Magnetization steps of spins 1/2 on an 11-site fragment of the simple cubic lattice

All 11 sites have spin s = 1/2. H = Σ J Sᵢ·Sⱼ over 14 bonds:
J = 1 on 1–6, 2–3, 2–5, 3–4, 3–6, 4–7, 5–6, 5–8, 6–7, 6–9, 6–11, 7–10, 8–9, 9–10
Bound the lowest energy E(S) of each total spin. With M the total Sᶻ, which M are provably the ground state's in H − hM?

Bounds on E(S) are rounded outwards (lower ones down, upper ones up), and the largest ε is rounded up. Gaps, steps and percentages come from the printed numbers.

The polarized state has E(11/2) = 14×0.25 = 3.5. A magnon Σ uᵢS⁻ᵢ lowers this by ε if εuᵢ = Σⱼ J sⱼ(uᵢ − uⱼ). Here Σⱼ J sⱼ is 0.5 on {1,11}, 1 on {2,4,8,10}, 1.5 on {3,5,7,9} and 3 on {6}, which leads to ε(ε − 1/2)³(ε − 1)(ε − 3/2)(ε − 2)²(ε³ − 6ε² + (37/4)ε − 11/4) = 0. The largest ε is the top root of ε³ − 6ε² + (37/4)ε − 11/4, just under 3.7021. Magnons are bosons whose hard cores and SᶻSᶻ repulsion (J > 0) only raise the energy, so E(11/2 − k) ≥ 3.5 − 3.7021k, and ε is the saturation field.

For S = 5/2, split H − (51/26)M into solvable pieces, whose minima add up to a lower bound. S(A) sums the spins on the sites A, and a ⊗ b → c gives the sizes of two spins and of their sum. M′ is a piece's own M:
  (21/26) S₂·S₃ − (21/26)M′ is least at 1/2 ⊗ 1/2 → 0: (21/26)×(−3/4) − (21/26)×0 = −63/104; likewise S₂·S₅, S₃·S₄, S₄·S₇, S₅·S₈, S₇·S₁₀, S₈·S₉ and S₉·S₁₀
  (1/13) S₃·S(2,4) − (3/26)M′ is least at 1/2 ⊗ 1 → 1/2: (1/13)×(−1) − (3/26)×(1/2) = −7/52; likewise S₅·S(2,8), S₇·S(4,10) and S₉·S(8,10)
  S₆·S(1,11) − (3/2)M′ is least at 1/2 ⊗ 1 → 1/2: −1 − (3/2)×(1/2) = −7/4
  (10/13) S₆·S(3,5,7,9) is least at 1/2 ⊗ 2 → 3/2: (10/13)×(−3/2) = −15/13
  (3/26) S(2,6)·S(3,5) − (3/26)M′ is least at 1 ⊗ 1 → 0: (3/26)×(−2) − (3/26)×0 = −3/13; likewise S(3,7)·S(4,6), S(5,9)·S(6,8) and S(6,10)·S(7,9)
Bonds in several pieces get their full J: 21/26 + 3/26 + 1/13 = 1 on 2–3; 10/13 + 2×3/26 = 1 on 3–6 (and bonds equivalent by symmetry). The pieces' fields total 3/2 on 1, 11; 2×21/26 + 3×3/26 = 51/26 on 2, 3, 4, 5, 7, 8, 9, 10; 3/2 + 4×3/26 = 51/26 on 6. The field missing on single spins costs at most 2×(6/13)×(1/2) = 6/13. The sum is −8×63/104 − 4×7/52 − 7/4 − 15/13 − 4×3/13 − 6/13 = −503/52, so at M = S, E(S) ≥ −503/52 + (51/26)S.

A moment bound minimizes ⟨H⟩ requiring only ⟨O†O⟩ ≥ 0 for spin polynomials O of a given degree (at degree 3, scalars and vectors on connected sites), and that S² acts as S(S+1) in the moments used. From degree 2 it also uses two facts about a sector's lowest state: ⟨[H, Sᵢ·Sⱼ×Sₖ]⟩ = 0, and ⟨[O, [H, O]]⟩ ≥ 0 for O = Σ c Sᵢ·Sⱼ. At S = 5/2 the sizes are 12 (<0.1 s), 125 (0.1 s) and 272 (0.3 s) moments. Certified bounds on E(S), with the pieces retuned for each S:
S | multiplets | magnons ≥ | pieces ≥ | degree 1 ≥ | degree 2 ≥ | degree 3 ≥ | trial ≤
9/2 | 10 | −0.203 | −0.313 | −6.602 | −0.203 | −0.203 | −0.202
7/2 | 44 | −3.905 | −2.808 | −8.244 | −2.259 | −2.216 | −2.213
5/2 | 110 | −7.607 | −4.770 | −9.385 | −3.940 | −3.875 | −3.855
3/2 | 165 | −11.309 | −6.000 | −10.108 | −4.977 | −4.932 | −4.920
1/2 | 132 | −15.011 | −6.000 | −10.501 | −5.336 | −5.322 | −5.320

Relative to the spectrum's width, about 3.5 + 5.32 = 8.82, the worst gaps to the trial energies are 110% for magnons (at S = 1/2), 12% for pieces (at S = 3/2), 73% for degree 1 (at S = 9/2), 0.96% for degree 2 (at S = 5/2) and 0.23% for degree 3 (at S = 5/2).

M = S is lowest wherever its trial energy − hS is below the lower bound − hS′ of every other spin S′. That proves these steps below saturation:
  M = 1/2 between h = 0 and −4.932 + 5.32 = 0.388
  M = 3/2 between h = −4.92 + 5.322 = 0.402 and −3.875 + 4.92 = 1.045
  M = 5/2 between h = −3.855 + 4.932 = 1.077 and −2.216 + 3.855 = 1.639
  M = 7/2 between h = −2.213 + 3.875 = 1.662 and −0.203 + 2.213 = 2.01
  M = 9/2 between h = −0.202 + 2.216 = 2.014 and 3.5 + 0.202 = 3.702
The widest of these, at 9/11 of the full M, spans 46% of the saturation field. The graph is bipartite, so Lieb–Mattis gives S = 1/2 at h = 0 without any numerics.